The Ising ferromagnet in a field on the square lattice, from its Lee–Yang zeros

The infinite square lattice has a site at each integer (r₁,r₂). Bonds join sites that differ by (1,0) or (0,1). Relative to all spins up, each bond of unlike spins has weight u = e^(−2βJ) = 2/5, and each down spin z = e^(−2βh) = 1/3. Bound p = lim (ln Z)/N per site.

Bounds, including that on the zeros' angle, are rounded outwards (lower ones down, upper ones up). Gaps come from the printed numbers.

By Lee and Yang all zeros lie at z = e^(iθ), so p is the mean of g(x) = ½ ln(4/9 + (1/3)x) over x = 2 − 2cos θ in [0, 4], and g's derivatives alternate in sign. The cluster expansion p = Σ bₖzᵏ gives cₖ = ⟨cos kθ⟩ = −k bₖ, and then ⟨x⟩ = 2 − 2c₁, ⟨x²⟩ = 6 − 8c₁ + 2c₂, and so on.

A cell has one site of coordination 4, two bonds, no triangles and one four-ring. Expanding the density of down spins on Weitz's tree of self-avoiding walks gives:
b₁ = u⁴, so c₁ = −16/625
b₂ = 2u⁶ − (5/2)u⁸, so c₂ ≈ −0.01311
b₃ = 6u⁸ − 16u¹⁰ + (31/3)u¹², so c₃ ≈ −0.007283
b₄ = u⁸ + 18u¹⁰ − 85u¹² + 118u¹⁴ − (209/4)u¹⁶, so c₄ ≈ −0.005644
b₅ = 8u¹⁰ + 43u¹² − 400u¹⁴ + 926u¹⁶ − 872u¹⁸ + (1476/5)u²⁰, so c₅ ≈ −0.004138
b₆ = 2u¹⁰ + 40u¹² + 30u¹⁴ − 1651u¹⁶ + (17978/3)u¹⁸ − 9144u²⁰ + 6520u²² − (10739/6)u²⁴, so c₆ ≈ −0.003447
The next cₖ are about −0.00276, −0.00238, −0.00203, −0.00178, −0.00157.

For k = 0, 1, …, the moments mₖ = ⟨xᵏ⟩ begin 1, 1282/625, 482702/78125, then about 20.6253, 72.2384, 260.157. The means of (4 − x)xᵏ begin 1218/625, 158298/78125, then about 4.08906, 10.2627, 28.7966. These means, and the rules and series below, use the unrounded cₖ.

A Gauss, Radau or Lobatto rule replaces the spectrum by a few weighted nodes with the same moments up to order K, fixing none, one or both ends of x's range as nodes. The others are the roots of a polynomial that is orthogonal under the weight which vanishes at those ends. The rule integrates a Hermite interpolant of g, whose remainder has one sign, so rules with a node at 0 give lower bounds and the others upper bounds.
K = 1: Lobatto gives (609/1250) g(0) + (641/1250) g(4) ≈ −0.19754 + 0.14752, so p ≥ −0.051.
   Gauss gives g(1282/625), so p ≤ 0.061.
K = 2: Radau gives 0.31903 g(0) + 0.6810 g(3.012) ≈ −0.1294 + 0.1262, so p ≥ −0.004.
   Radau gives 0.65832 g(1.0397) + (873/2555) g(4) ≈ −0.0772 + 0.0983, so p ≤ 0.022.
K = 3: Lobatto gives 0.2362 g(0) + 0.50659 g(2.0181) + 0.257213 g(4) ≈ −0.09577 + 0.02806 + 0.07400, so p ≥ 0.0062.
   Gauss, from the roots of x² − 4.034045x + 2.096048, gives 0.4878 g(0.6126) + 0.512168 g(3.42142) ≈ −0.10558 + 0.11794, so p ≤ 0.0124.
K = 4: Radau, from the roots of x² − 5.020x + 5.066, gives 0.18702 g(0) + 0.4017 g(1.399) + 0.4113 g(3.621) ≈ −0.07583 − 0.01877 + 0.10316, so p ≥ 0.0085.
   Radau, from the roots of x² − 3.03234x + 1.05455, gives 0.3864 g(0.4007) + 0.4079 g(2.632) + 0.2057 g(4) ≈ −0.1059 + 0.0569 + 0.0592, so p ≤ 0.0102.

Gaps are relative to the last row's midpoint, p ≈ 0.00937, and K = 9 is skipped.
K | p ≥ | p ≤ | gap/p
5 | 0.00914 | 0.00960 | 4.9%
6 | 0.00930 | 0.00944 | 1.5%
7 | 0.009354 | 0.009392 | 0.41%
8 | 0.009367 | 0.009379 | 0.13%
10 | 0.0093727 | 0.0093738 | 0.012%
11 | 0.00937313 | 0.00937344 | 0.0033%
These rules and 11 exact moments took 1 s. Up to K = 2 the lower rules don't beat the trivial p ≥ 0. The cluster expansion begins with about 0.008533 + 0.0007282 + 8.992×10⁻⁵ + 1.742×10⁻⁵ ≈ 0.009369. Over a range of z, until the bounds grow wide, K = 8 gives:
z | p ≥ | p ≤
1/10 | 0.002628 | 0.002629
1/4 | 0.006853 | 0.006855
1/3 | 0.009367 | 0.009379
1/2 | 0.01465 | 0.01508

The magnetization is M = ⟨(8/9)/(4/9 + (1/3)x)⟩. That function's derivatives have the opposite signs, so the K = 11 rules swap sides and give 0.9792910 ≤ M ≤ 0.9792984. The lowest node of the upper rule for p, x = 0.0718, proves that zeros come within 0.269 radians of z = 1.